Two-dimensional C₂¹¹⁺ at a bond length of 1.5, odd in x: a lower bound from the local energy, built term by term

An electron moves in the xz plane around two fixed nuclei on the z axis: A, of charge 6, at z = −0.75, and B, of charge 6, at z = 0.75. Its distances are a from A and b from B. E is the lowest level that is odd in x. In atomic units, without the constant Coulomb energy between A and B,
  H = −∇²/2 + V, with V = −6/a − 6/b.
A large variational calculation gives E ≈ −12.26969 (computed), and the continuum for this symmetry starts at 0. The task is to prove a lower bound without a basis set.

Use the elliptic coordinates λ = 2(a + b)/3 and μ = 2(a − b)/3, and let p = λ² − μ², so that λ ≥ 1, −1 ≤ μ ≤ 1 and V = −16λ/p. The lowest state is unique and has no nodes beyond those that its symmetry forces, so it is χ times a function of λ and μ that is even in μ, where χ = x. As ∇²χ = 0, ∇²(χf) = χΔf, where Δf = ∇²f + 2∇χ·∇f/χ. Then
  |∇λ|² = 16(λ² − 1)/(9p), |∇μ|² = 16(1 − μ²)/(9p), ∇λ·∇μ = 0, Δλ = 16λ/(3p), Δμ = −16μ/(3p).

The local energy of φ = χ exp(−S) is
  W = Hφ/φ = V + ΔS/2 − |∇S|²/2.
For any state ψ of this form, integration by parts gives ⟨ψ|H − W|ψ⟩ = ∫|∇ψ − ψ∇φ/φ|²/2 ≥ 0, so E ≥ inf W (Barta's inequality). Here S must be finite inside the region. It may have cusps, but no kink across a line, which would add a delta function to W. W is concave in the coefficients of S, so optimizing them is a convex problem with one constraint for each configuration, and only a few constraints are active. Adding a multiple of f to S changes W at the rate Δf/2 − ∇S·∇f. It can raise the best bound by at most its coefficient times the sum of these rates, weighted by the active constraints' Lagrange multipliers. Limits are for ε → 0⁺. Where W diverges, the constraint is that its leading coefficient is not negative, and the rates are those of that coefficient. The rates use the printed coefficients. Multipliers and optimized values are only computed. The multipliers add up to 1, apart from those where W diverges, and negligible ones are left out. “Proved” means that W ≥ the bound, with its denominators cleared, was verified rigorously for all configurations by Bernstein subdivision. Proved bounds are rounded down, and the gaps and their percentages come from the bounds and E as printed.

Start with S = αλ, for which
  W = −8α²(λ² − 1)/(9p) + 8(α − 6)λ/(3p).
With α = 6, E ≥ −32 is proved, which leaves a gap of 20 to the computed E.
At the optimum, the active constraints are:
  (1) λ = 1.5, μ = 1 (on the axis, 0.38 from B): W = −8α²/9 + 3.2α − 19.2, multiplier 1
  (2) λ = 1 + ε, μ = 1 (at B): εW → 4α/3 − 8, multiplier 5.6

Each new term comes from a scan of simple ones, with constants sized from the variational wave function. Every candidate in turn is added, with all the coefficients roughly optimized, and one is picked by how much of the gap it closes, with a penalty for a long Δf. The other candidates shown are sampled afterwards, favouring those that gain, but leaving out any that beat it or nearly tie. Pairs of the candidates shown are tried too, though some may be skipped. A pair is kept only if it looks clearly better than those tried that include the term picked and have no tiny coefficient. The search also tries dropping a term that it added earlier, or changing any constant in it. These tries are reported only when they are adopted.

Round 1. About 30 candidates are tried for a term βf, including these:
  f = ln(1 + μ²), Δf = (32(1 − 4μ²)/(1 + μ²) + 64(μ⁴ − μ²)/(1 + μ²)²)/(9p).
  f = μ²/(1 + μ²), Δf = −32(7μ² − 1)/(9(1 + μ²)³(λ² − μ²)).
  f = ln(3 − μ²), Δf = (32(4μ² − 1)/(3 − μ²) + 64(μ⁴ − μ²)/(3 − μ²)²)/(9p).
  f = λ², Δf = 32(4λ² − 1)/(9p). It makes ε²W → −32β²/9 at λ = 1/ε + 1, μ = 0, so β = 0.
With all the coefficients optimized again:
  f | rates at (1), (2) | weighted sum | best β | bound
  ln(1 + μ²) | −2.1, −1.3 | −9.4 | −2.8 | −12.6
  μ²/(1 + μ²) | −1.1, −0.67 | −4.9 | −4.7 | −14.7
  ln(3 − μ²) | 2.1, 1.3 | 9.4 | 3.6 | −13.7
Keep ln(1 + μ²), so that S = αλ + β ln(1 + μ²).
With β = −2.76 and α = 3.3, E ≥ −12.62 is proved, which leaves a gap of 0.35.
At the optimum, the active constraints are:
  (1) λ = 1.25, μ = 0.4 (0.64 from B): multiplier 0.75
  (2) λ = 1.255, μ = 1 (on the axis, 0.19 from B): multiplier 0.25
Constraint (2) lies on μ = 1, where
  W = −8α²/9 − 8β/(3(λ² − 1)) + 8(α − 6)λ/(3(λ² − 1)).

Round 2. About 30 candidates are tried for a term γf, including these:
  f = λ². It makes ε²W → −32γ²/9 at λ = 1/ε + 1, μ = 0, so γ = 0.
  f = ln(5 + λ²), Δf = (32(4λ² − 1)/(5 + λ²) + 64(λ² − λ⁴)/(5 + λ²)²)/(9p).
  f = ln(1.3 + μ) + ln(1.3 − μ), Δf = (−48μ/(1.3 + μ) − 16(1 − μ²)/(1.3 + μ)² + 48μ/(1.3 − μ) − 16(1 − μ²)/(1.3 − μ)²)/(9p).
  f = μ⁶, Δf = 32(5μ⁴ − 8μ⁶)/(3p).
  f = μ²/(1 + μ²).
  f = μ⁴, Δf = 64(μ² − 2μ⁴)/(3p).
With all the coefficients optimized again:
  f | rates at (1), (2) | weighted sum | best γ | bound
  ln(5 + λ²) | 0.066, 0.12 | 0.080 | 1.2 | −12.518
  ln(1.3 + μ) + ln(1.3 − μ) | −1.5, 13 | 2.1 | 0.12 | −12.416
  μ⁶ | 0.49, −28 | −6.6 | −0.038 | −12.410
  μ²/(1 + μ²) | 1.1, −2.3 | 0.25 | 0.81 | −12.509
  μ⁴ | 1.3, −19 | −3.8 | −0.069 | −12.414
Keep μ⁶, so that S = αλ + β ln(1 + μ²) + γμ⁶.
With γ = −0.04, β = −2.603 and α = 3.27, E ≥ −12.411 is proved, which leaves a gap of 0.14.
At the optimum, the active constraints are:
  (1) λ = 1.255, μ = 0.48 (0.58 from B): multiplier 0.56
  (2) λ = 1.255, μ = 0.89 (0.27 from B): multiplier 0.44

Round 3. About 25 candidates are tried for a term δf, including these:
  f = ln(λ), Δf = 16(1/λ² + 2)/(9p).
  f = μ²/(0.2 + μ²), Δf = −160(19μ² − 1)/(9(1 + 5μ²)³(λ² − μ²)).
  f = ln(λ² + μ²), Δf = 64(1 + λ² + μ²)/(9(λ² + μ²)²).
  f = 1/λ², Δf = −32/(3λ⁴p).
  f = μ²/λ, Δf = 16(2/λ − 2μ²/λ³ − 9μ²/λ)/(9p).
With all the coefficients optimized again:
  f | rates at (1), (2) | weighted sum | best δ | bound
  ln(λ) | −0.24, −0.41 | −0.31 | −0.31 | −12.316
  μ²/(0.2 + μ²) | −0.092, −0.84 | −0.42 | −0.035 | −12.396
  ln(λ² + μ²) | 0.71, −1.4 | −0.22 | −0.076 | −12.399
  1/λ² | 0.92, 1.6 | 1.2 | 0.064 | −12.339
  μ²/λ | 1.8, −1.6 | 0.30 | 0.070 | −12.401
Keep ln(λ), so that S = αλ + β ln(1 + μ²) + γμ⁶ + δ ln(λ).
With δ = −0.31, γ = −0.04, β = −2.586 and α = 3.527, E ≥ −12.318 is proved, which leaves a gap of 0.048.
At the optimum, the active constraints are:
  (1) λ = 1.376, μ = 0.47 (0.68 from B): multiplier 0.69
  (2) λ = 1.368, μ = 0.89 (0.36 from B): multiplier 0.24
  (3) λ = 1, μ = 0.89 (between A and B, 0.083 from B): multiplier 0.07
Constraint (3) lies on λ = 1, where
  W = 80γμ⁴/3 + 16β/(9(1 + μ²)) − 16βμ²/(3(1 + μ²)(1 − μ²)) − 32βμ²/(9(1 + μ²)²) + 8(α + δ − 6)/(3(1 − μ²)) − 16γμ⁶/(1 − μ²) − 8(6γμ⁵ + 2βμ/(1 + μ²))²/9.

Round 4. About 25 candidates are tried for a term ηf, including these:
  f = μ²/(1 + μ²).
  f = μ²/λ.
  f = μ²/(0.5 + λ), Δf = (32(1 − 4μ²)/(0.5 + λ) − 48λμ²/(0.5 + λ)² + 32μ²(λ² − 1)/(0.5 + λ)³)/(9p).
  f = μ²/(0.2 + μ²).
  f = ln(0.2 + μ²), Δf = (32(1 − 4μ²)/(0.2 + μ²) + 64(μ⁴ − μ²)/(0.2 + μ²)²)/(9p).
Two more from the sample are left out, because their weighted sums of rates are unreliable.
With all the coefficients optimized again:
  f | rates at (1), (2), (3) | weighted sum | best η | bound
  μ²/(1 + μ²) | 0.724, −0.788, −4.09 | 0.024 | no gain (meaning under about 1% of what is left to gain)
  μ²/λ | 1.4, −0.39, −20 | −0.53 | no gain
  μ²/(0.5 + λ) | 0.99, −0.55, −11 | −0.22 | no gain
  μ²/(0.2 + μ²) | −0.068, −0.61, −3.2 | −0.42 | −0.033 | −12.302
  ln(0.2 + μ²) | 1.92, −2.49, −12.9 | −0.18 | −0.044 | −12.309
Keep μ²/(0.2 + μ²), so that S = αλ + β ln(1 + μ²) + γμ⁶ + δ ln(λ) + ημ²/(0.2 + μ²).
With η = −0.032, δ = −0.31, γ = −0.04, β = −2.578 and α = 3.524, E ≥ −12.304 is proved, which leaves a gap of 0.034.
At the optimum, the active constraints are:
  (1) λ = 1.373, μ = 0.44 (0.70 from B): multiplier 0.57
  (2) λ = 1.375, μ = 0.88 (0.37 from B): multiplier 0.27
  (3) λ = 1, μ = 0.88 (between A and B, 0.090 from B): multiplier 0.08
  (4) λ = 1.37, μ = 0 (in the midplane): multiplier 0.08
Constraint (4) lies on μ = 0, where
  W = −8δ(λ² − 1)/(9λ⁴) + 8(2β + 3δ + 10η)/(9λ²) + 8(α − 6)/(3λ) − 8(δ/λ + α)²(λ² − 1)/(9λ²).

Round 5. About 13 candidates are tried for a term ζf, including these:
  f = 1/λ².
  f = 1/(1.3 + μ) + 1/(1.3 − μ), Δf = (48μ/(1.3 + μ)² + 32(1 − μ²)/(1.3 + μ)³ − 48μ/(1.3 − μ)² + 32(1 − μ²)/(1.3 − μ)³)/(9p).
  f = μ⁴.
  f = μ²/λ.
  f = ln(λ² + μ²).
  f = λμ², Δf = 16λ(2 − 5μ²)/(9p).
With all the coefficients optimized again:
  f | rates at (1), (2), (3), (4) | weighted sum | best ζ | bound
  1/λ² | 1.5, 2.3, −24, 1.3 | −0.34 | −0.035 | −12.292
  1/(1.3 + μ) + 1/(1.3 − μ) | 2.5, −1.3, −6.5, 0.86 | 0.62 | 0.022 | −12.293
  μ⁴ | 1.3, −1.4, −7.0, 0 | −0.20 | −0.057 | −12.294
  μ²/λ | 1.4, −0.20, −17, 0.69 | −0.56 | no gain
  ln(λ² + μ²) | −0.82, −2.4, 7.9, −1.1 | −0.57 | no gain
  λμ² | 2.1, −3.3, 1.1, 1.3 | 0.50 | no gain
Keep 1/λ², so that S = αλ + β ln(1 + μ²) + γμ⁶ + δ ln(λ) + ημ²/(0.2 + μ²) + ζ/λ².
With ζ = −0.035, η = −0.032, δ = −0.466, γ = −0.04, β = −2.576 and α = 3.6125, E ≥ −12.293 is proved, which leaves a gap of 0.023.
At the optimum, the active constraints are:
  (1) λ = 1.545, μ = 0.44 (0.83 from B): multiplier 0.26
  (2) λ = 1.534, μ = 0.88 (0.49 from B): multiplier 0.24
  (3) λ = 1.116, μ = 0.44 (0.51 from B): multiplier 0.23
  (4) λ = 1.119, μ = 0.88 (0.18 from B): multiplier 0.22
  (5) λ = 1.12, μ = 0 (in the midplane): multiplier 0.05

Round 6. About 11 candidates are tried for a term κf, including these:
  f = μ²/(1 + λ), Δf = (32(1 − 4μ²)/(1 + λ) − 48λμ²/(1 + λ)² + 32μ²(λ² − 1)/(1 + λ)³)/(9p).
  f = μ²/(0.5 + μ²), Δf = −64(10μ² − 1)/(9(1 + 2μ²)³(λ² − μ²)).
  f = ln(1.2 − μ²), Δf = (32(4μ² − 1)/(1.2 − μ²) + 64(μ⁴ − μ²)/(1.2 − μ²)²)/(9p).
  f = μ⁴.
  f = μ²/(5 + λ), Δf = (32(1 − 4μ²)/(5 + λ) − 48λμ²/(5 + λ)² + 32μ²(λ² − 1)/(5 + λ)³)/(9p).
With all the coefficients optimized again:
  f | rates at (1), (2), (3), (4), (5) | weighted sum | best κ | bound
  μ²/(1 + λ) | 0.579, −0.0852, 1.22, −2.28, 0.669 | −0.057 | no gain
  μ²/(0.5 + μ²) | 0.591, −0.547, 1.23, −1.81, 2.83 | 0.049 | 0.068 | −12.2900
  ln(1.2 − μ²) | −1.5, 0.55, −3.2, 1.8, −1.2 | −0.66 | −0.013 | −12.2855
  μ⁴ | 1.0, −1.0, 2.1, −3.3, 0 | −0.22 | −0.057 | −12.2836
  μ²/(5 + λ) | 0.21, −0.13, 0.44, −0.69, 0.23 | −0.016 | no gain
Keep μ⁴, so that S = αλ + β ln(1 + μ²) + γμ⁶ + δ ln(λ) + ημ²/(0.2 + μ²) + ζ/λ² + κμ⁴.
With κ = −0.06, ζ = −0.036, η = −0.044, δ = −0.47, γ = −0.006, β = −2.509 and α = 3.613, E ≥ −12.2842 is proved, which leaves a gap of 0.015.

In all, S = 3.613λ − 2.509 ln(1 + μ²) − 0.006μ⁶ − 0.47 ln(λ) − 0.044μ²/(0.2 + μ²) − 0.036/λ² − 0.06μ⁴
gives E ≥ −12.2842. The gap is 0.074% of the first one, and 0.12% of the binding energy. Optimized, all the terms give −12.2836, and leaving out one that was added earlier would give:
  without ln(1 + μ²): −13.23
  without μ⁶: −12.2843
  without ln(λ): −12.317
  without μ²/(0.2 + μ²): −12.303
  without 1/λ²: −12.294